Which importance score picks the best cubic operators

Example 1: the radical C₄HO (SMILES [C]#COC#C), in the valence orbitals of 6-31G

The radical C₄HO (SMILES [C]#COC#C, with its heavy atoms numbered from the left). Its nuclei are fixed at these points, in Å:
C1 −0.087 −0.588 −2.246
C2 0.171 0.058 −1.239
O −0.055 0.709 −0.12
C4 −0.022 0.117 1.023
C5 0.008 −0.398 2.109
H 0.024 −0.811 3.072
We keep 23 electrons in 21 localized ROHF/6-31G valence orbitals of the doublet, freeze 10 core electrons and leave out everything beyond the span of the intrinsic atomic orbitals (built on a minimal ANO-RCC basis). Filled in Hartree–Fock: 1 = sp(C1), 2 = σ(C1–C2), 3 = π(C1–C2), 4 = σ(C2–O), 5 = sp(O), 6 = p(O), 7 = σ(O–C4), 8 = σ(C4–C5), 9 = π(C4–C5), 10 = π′(C4–C5), 11 = σ(C5–H). Half filled: 12 = π′(C1–C2). Empty: 13 = π*(C1–C2), 14 = π*′(C1–C2), 15 = σ*(C1–C2), 16 = σ*(C2–O), 17 = σ*(O–C4), 18 = σ*(C4–C5), 19 = π*(C4–C5), 20 = π*′(C4–C5), 21 = σ*(C5–H).

H is the Hamiltonian in these orbitals, defined by its integrals rounded to doubles, and E₀ is its lowest doublet energy, in this finite basis and not the continuum. Energies are in millihartree, measured from the Hartree–Fock energy, rounded to −226.50472 hartree. Hartree–Fock means the solution that our iterations reach, which need not be the lowest. Bounds are proved, rounding errors included, and other numbers are only computed. The bounds are rounded outwards, and the windows between them come from the printed numbers. A solve can stop short of its optimum, usually by under 0.1 millihartree, so two solves of the same program can differ slightly.

A lower bound L comes from a semidefinite program that writes H − L as a sum of squares, plus terms that vanish at this electron number and spin. The P, Q and G conditions supply the squares O†O in which O is a sum of terms a_p a_q (P), of terms a†_p a†_q (Q), or of terms a†_p a_q and a constant (G). The T2′ condition supplies (C + u)†(C + u) + (C + v)(C + v)†, whose three-body parts cancel. Here C is a sum of cubic terms a†_p a_q a_r, and u and v are sums of single annihilators. We take the state with S_z = S, and use the terms of T2′ that change S_z by ½. The dual program minimizes the energy over one- and two-electron density matrices that give the vanishing terms a zero mean and no allowed square a negative one. No real state need have these relaxed density matrices. A square's mean is a quadratic form in its coefficients, so each condition says that this form's matrix has no negative eigenvalue. To write it, we normal-order the terms with respect to Hartree–Fock, and count distinct products of spin-orbital operators as orthonormal.

An upper bound comes from a trial state, for which we try two or more choices of orbitals and starting point, suggested by a rough solve with T2′, and keep the most promising. Apart from the bound, we compute the state's second-order perturbation correction, from a random sample of its terms if there are too many to sum.

A selected-CI trial state of about 500,000 determinants in localized orbitals gives E₀ ≤ −323.3, and second-order perturbation theory would lower its energy by 3.7. P, Q and G give E₀ ≥ −427.5, so the window between the bounds is 104.2 wide.

The whole T2′ matrix has rows for 21³ = 9261 index triples pqr. It gives E₀ ≥ −332.0, a window of 8.7. We now start from no triples, and add them in batches. In each round every score below proposes the remaining triples that it ranks highest, we solve with each proposal, and we keep the one that gains most. The batches' sizes are drawn at random, first as 2% to 4% of all triples and then as 45% to 90% of those that we have, and rounded to one figure. We stop once we have 97% of the whole matrix's gain, or when the next batch, before rounding, would take us past 70% of its triples. The triples pqr and prq go together, with the larger of their scores. We work out the scores with energies in hartree, and add 10⁻⁷ d_p d_q d_r to break ties. Here d_p is how far the trial state's occupation of p lies from Hartree–Fock's, plus 1 if p is half filled, and Γ_ps,qr = Σ_στ ⟨a†_pσ a†_sτ a_rτ a_qσ⟩ is the two-electron density matrix.
- product: d_p d_q d_r.
- occupied annihilators: how many of q and r are occupied in Hartree–Fock.
- amplitudes: the sum over s of the squared first-order amplitude (pq|sr)/(|f_p − f_q| + |f_s − f_r|), with f the diagonal of the spin-averaged Fock matrix, when q and r are occupied and p and s empty or the reverse.
- relaxed Γ: the sum of Γ_ps,qr² over s in the present relaxed density matrices, for p and s different from q and r.
- discrepancy: the sum over s of the squared difference between the present relaxed Γ_ps,qr and the trial state's.
- eigenvectors: the squared coefficient of the triple in the ten lowest eigenvectors of the whole T2′ matrix at the present relaxed density matrices, each weighted by the size of its eigenvalue, and averaged over pqr and prq.

In order of the orbitals, d = 0.717, 0.047, 0.099, 0.023, 0.012, 0.015, 0.020, 0.018, 0.066, 0.063, 0.020, 1.635, 0.105, 0.117, 0.017, 0.029, 0.025, 0.016, 0.069, 0.068, 0.019.

Before trying a change, we find the lowest and the fifth-lowest eigenvalue of the enlarged T2′ matrix at the present relaxed density matrices, in thousandths. A negative eigenvalue is a violation, and any above −0.05 is shown as 0. For each proposal we also give its two highest triples, and its commonest patterns. A pattern such as e†ff says that p is an empty valence orbital and q and r are filled, and h is half filled.

Round 1, with a batch of at most 300 triples.
score | highest triples | patterns | lowest eigenvalue | fifth
product | (12,12,12) (1,12,12) | f†fh 15%, f†he 11%, h†fe 11% | −14.7 | −9.6
occupied annihilators | (12,12,12) (1,12,12) | f†fh 26%, e†fh 21%, f†ff 15% | −9.7 | −2.0
amplitudes | (12,14,14) (14,12,12) | f†ee 43%, e†ff 39%, e†fh 11% | −14.0 | −8.0
relaxed Γ | (9,20,19) (10,20,19) | e†ff 43%, f†ee 40% | −14.3 | −9.2
discrepancy | (2,2,1) (11,11,1) | f†ff 48%, f†fh 14%, f†fe 12% | −6.0 | −1.8
eigenvectors | (19,9,9) (20,10,10) | e†ee 28%, f†fe 23%, h†fe 10% | −30.2 | −20.8
Gains (here and below, from the unrounded bounds), largest first: relaxed Γ 10.8, amplitudes 9.8, eigenvectors 8.2, product 1.8, occupied annihilators 0.52, discrepancy 0.32.
The best proposal makes 299 triples and gives E₀ ≥ −416.7, a window of 93.4.

Round 2, with a batch of at most 200 triples.
score | highest triples | patterns | lowest eigenvalue | fifth
product | (12,12,12) (1,12,12) | f†fh 19%, h†fh 11%, h†fe 10% | −18.9 | −14.0
occupied annihilators | (12,12,12) (1,12,12) | f†fh 29%, e†fh 19%, f†ff 14% | −16.7 | −9.2
amplitudes | (14,12,6) (12,20,20) | f†ee 42%, e†ff 32%, e†fh 17% | −9.1 | −6.4
relaxed Γ | (12,20,17) (13,5,3) | f†ee 31%, e†ff 30%, e†fh 14% | −11.8 | −8.3
discrepancy | (2,2,1) (11,11,1) | f†ff 54%, f†fh 21%, h†ff 14% | −17.7 | −9.9
eigenvectors | (1,20,1) (1,19,1) | e†ee 32%, f†fe 26%, h†fe 14% | −32.9 | −20.0
Gains, largest first: eigenvectors 14.6, relaxed Γ 11.9, amplitudes 9.0, product 8.5, discrepancy 6.5, occupied annihilators 6.4.
The best proposal makes 498 triples and gives E₀ ≥ −402.1, a window of 78.8.

Round 3, with a batch of at most 400 triples.
score | highest triples | patterns | lowest eigenvalue | fifth
product | (12,12,12) (13,12,12) | f†fh 16%, e†fh 10%, f†he 10% | −9.0 | −7.0
occupied annihilators | (12,12,12) (13,12,12) | f†fh 28%, e†fh 24%, f†ff 17% | −8.6 | −6.3
amplitudes | (14,12,6) (12,20,20) | e†ff 42%, f†ee 38%, e†fh 14% | −11.6 | −9.2
relaxed Γ | (2,13,13) (15,3,3) | e†ff 35%, f†ee 33% | −11.6 | −10.7
discrepancy | (2,2,1) (8,8,1) | f†ff 41%, f†fh 17%, f†fe 17% | −14.2 | −8.4
eigenvectors | (19,19,14) (12,12,4) | e†fe 21%, f†fe 16%, e†ee 16% | −17.1 | −12.9
Gains, largest first: relaxed Γ 20.6, amplitudes 18.1, eigenvectors 13.8, discrepancy 12.0, occupied annihilators 6.2, product 6.1.
The best proposal makes 897 triples and gives E₀ ≥ −381.5, a window of 58.2.

Round 4, with a batch of at most 400 triples.
score | highest triples | patterns | lowest eigenvalue | fifth
product | (12,12,12) (13,12,12) | f†fh 16%, f†he 10% | −8.9 | −6.9
occupied annihilators | (12,12,12) (13,12,12) | f†fh 31%, e†fh 20%, f†ff 17% | −8.7 | −6.0
amplitudes | (12,13,13) (13,12,12) | e†ff 42%, f†ee 38%, e†fh 12% | −5.4 | −3.9
relaxed Γ | (14,3,3) (3,14,14) | e†ff 32%, f†ee 22% | −8.0 | −6.8
discrepancy | (2,2,1) (8,8,1) | f†ff 44%, f†fe 19%, f†fh 17% | −10.7 | −8.4
eigenvectors | (19,19,14) (12,12,4) | e†fe 24%, e†ee 18%, f†ff 18% | −19.3 | −13.3
Gains, largest first: eigenvectors 14.1, discrepancy 11.8, relaxed Γ 11.4, amplitudes 7.5, product 5.2, occupied annihilators 5.2.
The best proposal makes 1297 triples and gives E₀ ≥ −367.4, a window of 44.1.

Round 5, with a batch of at most 900 triples.
score | highest triples | patterns | lowest eigenvalue | fifth
product | (12,12,12) (13,12,12) | f†fh 14%, f†he 11%, f†fe 11% | −7.3 | −5.9
occupied annihilators | (12,12,12) (13,12,12) | f†ff 30%, f†fh 22%, e†ff 19% | −7.5 | −5.9
amplitudes | (12,13,13) (13,12,12) | e†ff 47%, f†ee 37%, e†fh 11% | −6.7 | −5.2
relaxed Γ | (14,3,3) (3,14,14) | e†ff 32%, f†ee 26%, f†fe 14% | −8.7 | −7.5
discrepancy | (2,2,1) (8,8,1) | f†ff 41%, f†fe 24%, e†ff 12% | −8.8 | −7.7
eigenvectors | (2,12,12) (12,12,2) | e†fe 28%, f†fe 26%, f†ff 20% | −12.4 | −9.9
Gains, largest first: eigenvectors 16.5, relaxed Γ 14.8, discrepancy 14.8, amplitudes 9.5, occupied annihilators 7.3, product 6.5.
The best proposal makes 2197 triples and gives E₀ ≥ −350.9, a window of 27.6.

Round 6, with a batch of at most 1000 triples.
score | highest triples | patterns | lowest eigenvalue | fifth
product | (12,19,12) (19,12,12) | f†fe 15%, f†fh 10%, f†he 10% | −3.7 | −3.1
occupied annihilators | (19,12,12) (9,12,12) | f†ff 34%, e†ff 28%, f†fh 16% | −4.5 | −3.6
amplitudes | (12,13,13) (12,16,16) | e†ff 47%, f†ee 39% | −4.7 | −3.7
relaxed Γ | (9,20,14) (6,20,13) | e†ff 38%, f†ee 30% | −5.3 | −4.3
discrepancy | (8,8,1) (11,11,1) | f†ff 26%, e†ff 24%, f†ee 14% | −4.5 | −3.9
eigenvectors | (11,11,8) (4,3,3) | e†fe 29%, f†ff 25%, f†fe 21% | −5.6 | −4.6
Gains, largest first: relaxed Γ 9.9, discrepancy 8.6, amplitudes 8.4, eigenvectors 7.6, occupied annihilators 4.4, product 3.7.
The best proposal makes 3197 triples and gives E₀ ≥ −341.0, a window of 17.7.

Round 7, with a batch of at most 2000 triples.
score | highest triples | patterns | lowest eigenvalue | fifth
product | (12,19,12) (19,12,12) | f†fe 20%, e†fe 16%, f†ff 14% | −3.1 | −2.7
occupied annihilators | (19,12,12) (9,12,12) | f†ff 52%, e†ff 22% | −2.8 | −2.4
amplitudes | (6,20,15) (12,20,13) | e†ff 22%, f†ee 17%, f†fe 11% | −2.5 | −2.2
relaxed Γ | (14,10,1) (6,20,15) | f†fe 25%, e†ff 17%, e†fe 16% | −4.0 | −3.3
discrepancy | (8,8,1) (11,11,1) | f†fe 25%, f†ff 25%, e†fe 14% | −4.1 | −3.0
eigenvectors | (10,18,8) (18,20,20) | e†fe 28%, f†fe 26%, f†ff 23% | −5.9 | −4.9
Gains, largest first: eigenvectors 6.9, discrepancy 5.9, relaxed Γ 5.6, occupied annihilators 3.5, product 2.6, amplitudes 2.2.
The best proposal makes 5197 triples and gives E₀ ≥ −334.0, a window of 10.7.

So 56% of the triples gain 93.5 of the possible 95.5, or 98%.

Example 2: CH₂=CHCH₂···H···CH₂OH with H1 1.21 Å from C2 and 1.49 Å from C10 (doublet), in the valence orbitals of 6-31G

The definitions and methods carry over from above, with every symbol now referring to this example.

The reacting complex CH₂=CHCH₂···H···CH₂OH, with H1 1.21 Å from C2 and 1.49 Å from C10, in a straight line. Its nuclei are fixed at these points, in Å:
H1 −0.144 −0.188 0.436
C2 −0.196 −0.72 −0.65
C3 −0.384 0.306 −1.717
C4 0.448 0.503 −2.722
H5 −1.04 −1.409 −0.638
H6 0.719 −1.286 −0.809
H7 −1.277 0.91 −1.624
H8 1.344 −0.085 −2.838
H9 0.273 1.256 −3.471
C10 −0.08 0.467 1.773
O 0.097 −0.472 2.804
H12 −1.028 0.965 1.967
H13 0.719 1.216 1.765
H14 0.929 −0.936 2.668
We keep 31 electrons in 29 localized ROHF/6-31G valence orbitals of the doublet, freeze 10 core electrons and leave out everything beyond the span of the intrinsic atomic orbitals (built on a minimal ANO-RCC basis). Filled in Hartree–Fock: 1 = σ(H1–C2), 2 = σ(C2–C3), 3 = σ(C2–H5), 4 = σ(C2–H6), 5 = σ(C3–C4), 6 = π(C3–C4), 7 = σ(C3–H7), 8 = σ(C4–H8), 9 = σ(C4–H9), 10 = σ(C10–O), 11 = σ(C10–H12), 12 = σ(C10–H13), 13 = sp(O), 14 = p(O), 15 = σ(O–H14). Half filled: 16 = sp(C2) − sp(C10). Empty: 17 = σ*(H1–C2), 18 = σ*(C2–C3), 19 = σ*(C2–H5), 20 = σ*(C2–H6), 21 = σ*(C3–C4), 22 = π*(C3–C4), 23 = σ*(C3–H7), 24 = σ*(C4–H8), 25 = σ*(C4–H9), 26 = σ*(C10–O), 27 = σ*(C10–H12), 28 = σ*(C10–H13), 29 = σ*(O–H14).

Energies are in millihartree, measured from the Hartree–Fock energy, rounded to −231.33918 hartree.

A selected-CI trial state of about 2 million determinants in localized orbitals gives E₀ ≤ −318.5, and second-order perturbation theory would lower its energy by 1.8. P, Q and G give E₀ ≥ −431.0, so the window between the bounds is 112.5 wide.

The whole T2′ matrix has rows for 29³ = 24389 index triples pqr. It gives E₀ ≥ −323.0, a window of 4.5. We now start from no triples, and add them in batches.
- least change: the least of d_p, d_q and d_r.
- median change: the median of d_p, d_q and d_r.
- trial Γ: the sum of Γ_ps,qr² over s in the trial state, for p and s different from q and r.

In order of the orbitals, d = 0.029, 0.024, 0.023, 0.022, 0.019, 0.077, 0.022, 0.021, 0.021, 0.026, 0.023, 0.023, 0.006, 0.009, 0.022, 1.010, 0.028, 0.024, 0.023, 0.022, 0.019, 0.078, 0.022, 0.021, 0.021, 0.031, 0.023, 0.023, 0.024.

Round 1, with a batch of at most 1000 triples.
score | highest triples | patterns | lowest eigenvalue | fifth
least change | (16,16,16) (16,22,16) | e†fe 20%, f†fe 16%, e†ee 12% | −15.3 | −7.7
median change | (16,16,16) (16,22,16) | e†fe 12%, f†fe 10% | −10.9 | −8.6
occupied annihilators | (16,16,16) (22,16,16) | f†fh 39%, e†fh 36%, h†ff 19% | −5.3 | −3.4
relaxed Γ | (22,6,6) (6,22,22) | f†ee 40%, e†ff 38% | −19.6 | −17.6
trial Γ | (22,6,6) (6,22,22) | e†ff 38%, f†ee 33% | −16.1 | −14.4
discrepancy | (10,16,10) (12,16,12) | f†ff 30%, e†ff 23%, f†ee 14% | −19.3 | −15.5
eigenvectors | (22,6,6) (6,22,6) | e†ee 19%, e†fe 16%, f†ff 15% | −26.7 | −21.9
Gains (here and below, from the unrounded bounds), largest first: relaxed Γ 39.8, trial Γ 38.7, eigenvectors 25.0, discrepancy 23.4, least change 3.3, median change 1.9, occupied annihilators 0.22.
The best proposal makes 1000 triples and gives E₀ ≥ −391.3, a window of 72.8.

Round 2, with a batch of at most 800 triples.
score | highest triples | patterns | lowest eigenvalue | fifth
least change | (16,16,16) (16,22,16) | e†fe 21%, f†fe 18%, e†ee 12% | −18.3 | −15.0
median change | (16,16,16) (16,22,16) | e†he 12%, h†fe 10%, e†fe 10% | −17.2 | −14.2
occupied annihilators | (16,16,16) (22,16,16) | f†fh 40%, e†fh 34%, h†ff 18% | −14.5 | −9.5
relaxed Γ | (23,6,6) (25,6,6) | e†ff 37%, f†ee 33%, f†he 12% | −13.3 | −9.4
trial Γ | (16,6,6) (16,1,1) | e†ff 33%, f†ee 23%, e†fe 10% | −10.2 | −7.6
discrepancy | (3,16,3) (4,16,4) | f†ff 36%, f†fh 11% | −18.9 | −15.4
eigenvectors | (6,6,6) (22,22,6) | e†ee 22%, e†fe 20%, f†fe 18% | −25.2 | −20.7
Gains, largest first: eigenvectors 25.6, discrepancy 21.7, trial Γ 18.9, relaxed Γ 18.0, median change 15.7, least change 13.3, occupied annihilators 11.7.
The best proposal makes 1800 triples and gives E₀ ≥ −365.7, a window of 47.2.

Round 3, with a batch of at most 900 triples.
score | highest triples | patterns | lowest eigenvalue | fifth
least change | (16,6,6) (16,26,16) | e†fe 24%, f†fe 17%, e†ee 15% | −5.6 | −4.0
median change | (16,26,16) (26,16,16) | e†fe 16%, e†ee 12%, f†fe 11% | −6.1 | −5.6
occupied annihilators | (26,16,16) (10,16,16) | f†fh 40%, e†fh 35%, h†ff 18% | −4.9 | −3.8
relaxed Γ | (9,24,23) (23,9,2) | e†ff 40%, f†ee 33%, f†he 11% | −6.4 | −5.0
trial Γ | (16,6,6) (29,15,11) | e†ff 32%, f†ee 25% | −6.1 | −4.7
discrepancy | (13,16,13) (14,16,14) | f†ff 26%, e†ff 21%, f†fe 16% | −13.6 | −9.1
eigenvectors | (23,23,7) (19,19,3) | f†fe 25%, e†fe 23%, e†ee 23% | −17.1 | −16.4
Gains, largest first: trial Γ 17.2, relaxed Γ 14.8, eigenvectors 13.4, discrepancy 12.3, median change 6.1, occupied annihilators 6.1, least change 5.4.
The best proposal makes 2699 triples and gives E₀ ≥ −348.5, a window of 30.0.

Round 4, with a batch of at most 1000 triples.
score | highest triples | patterns | lowest eigenvalue | fifth
least change | (16,26,16) (26,16,16) | e†fe 24%, f†fe 18%, e†ee 16% | −5.4 | −4.1
median change | (16,26,16) (26,16,16) | e†fe 17%, f†fe 13%, e†ee 11% | −5.2 | −4.5
occupied annihilators | (26,16,16) (10,16,16) | f†fh 39%, e†fh 29%, h†ff 14% | −4.0 | −2.8
relaxed Γ | (5,23,17) (5,22,16) | e†ff 40%, f†ee 35% | −3.1 | −2.7
trial Γ | (29,14,13) (22,8,7) | e†ff 28%, f†ee 23%, f†fe 10% | −3.1 | −2.6
discrepancy | (13,16,13) (14,16,14) | f†ff 24%, e†ff 16%, f†fe 15% | −14.7 | −9.5
eigenvectors | (19,19,3) (23,23,7) | e†fe 29%, f†fe 26%, f†ff 22% | −17.6 | −16.9
Gains, largest first: eigenvectors 10.7, discrepancy 8.2, trial Γ 6.0, median change 4.5, relaxed Γ 4.2, occupied annihilators 3.8, least change 3.3.
The best proposal makes 3699 triples and gives E₀ ≥ −337.8, a window of 19.3.

Round 5, with a batch of at most 2000 triples.
score | highest triples | patterns | lowest eigenvalue | fifth
least change | (16,26,16) (26,16,16) | e†fe 24%, f†fe 21%, e†ee 13% | −5.4 | −4.5
median change | (16,26,16) (26,16,16) | e†fe 21%, f†fe 18%, e†ee 11% | −4.3 | −3.1
occupied annihilators | (26,16,16) (10,16,16) | f†ff 32%, e†ff 26%, f†fh 19% | −2.8 | −2.1
relaxed Γ | (5,22,16) (1,27,20) | e†ff 41%, f†ee 37% | −2.1 | −1.7
trial Γ | (29,14,13) (22,8,7) | e†ff 27%, f†ee 22%, f†fe 12% | −2.7 | −2.4
discrepancy | (13,16,13) (14,16,14) | e†ff 30%, f†ee 22%, f†fe 13% | −5.0 | −3.6
eigenvectors | (27,27,26) (26,27,26) | f†fe 26%, e†fe 26%, f†ff 21% | −7.4 | −6.0
Gains, largest first: eigenvectors 7.8, discrepancy 6.9, trial Γ 6.8, least change 4.7, relaxed Γ 4.7, median change 4.6, occupied annihilators 3.8.
The best proposal makes 5699 triples and gives E₀ ≥ −330.0, a window of 11.5.

Round 6, with a batch of at most 3000 triples.
score | highest triples | patterns | lowest eigenvalue | fifth
least change | (16,26,22) (22,26,16) | f†fe 23%, e†fe 21%, f†ee 12% | −1.4 | −1.2
median change | (18,16,16) (28,16,16) | e†fe 21%, f†fe 20%, f†ee 11% | −1.5 | −1.2
occupied annihilators | (18,16,16) (28,16,16) | e†ff 38%, f†ff 38% | −1.8 | −1.5
relaxed Γ | (5,22,16) (5,23,17) | e†ff 41%, f†ee 37% | −1.5 | −1.3
trial Γ | (29,14,13) (22,8,7) | e†ff 29%, f†ee 24%, f†fe 13% | −1.8 | −1.6
discrepancy | (5,22,16) (5,23,17) | e†ff 38%, f†ee 32% | −1.5 | −1.3
eigenvectors | (7,6,6) (6,21,9) | f†fe 34%, e†fe 20%, f†ff 18% | −2.5 | −2.1
Gains, largest first: trial Γ 5.2, relaxed Γ 4.2, discrepancy 4.2, occupied annihilators 2.9, eigenvectors 2.9, least change 2.2, median change 2.2.
The best proposal makes 8698 triples and gives E₀ ≥ −324.8, a window of 6.3.

So 36% of the triples gain 106.2 of the possible 108.0, or 98%.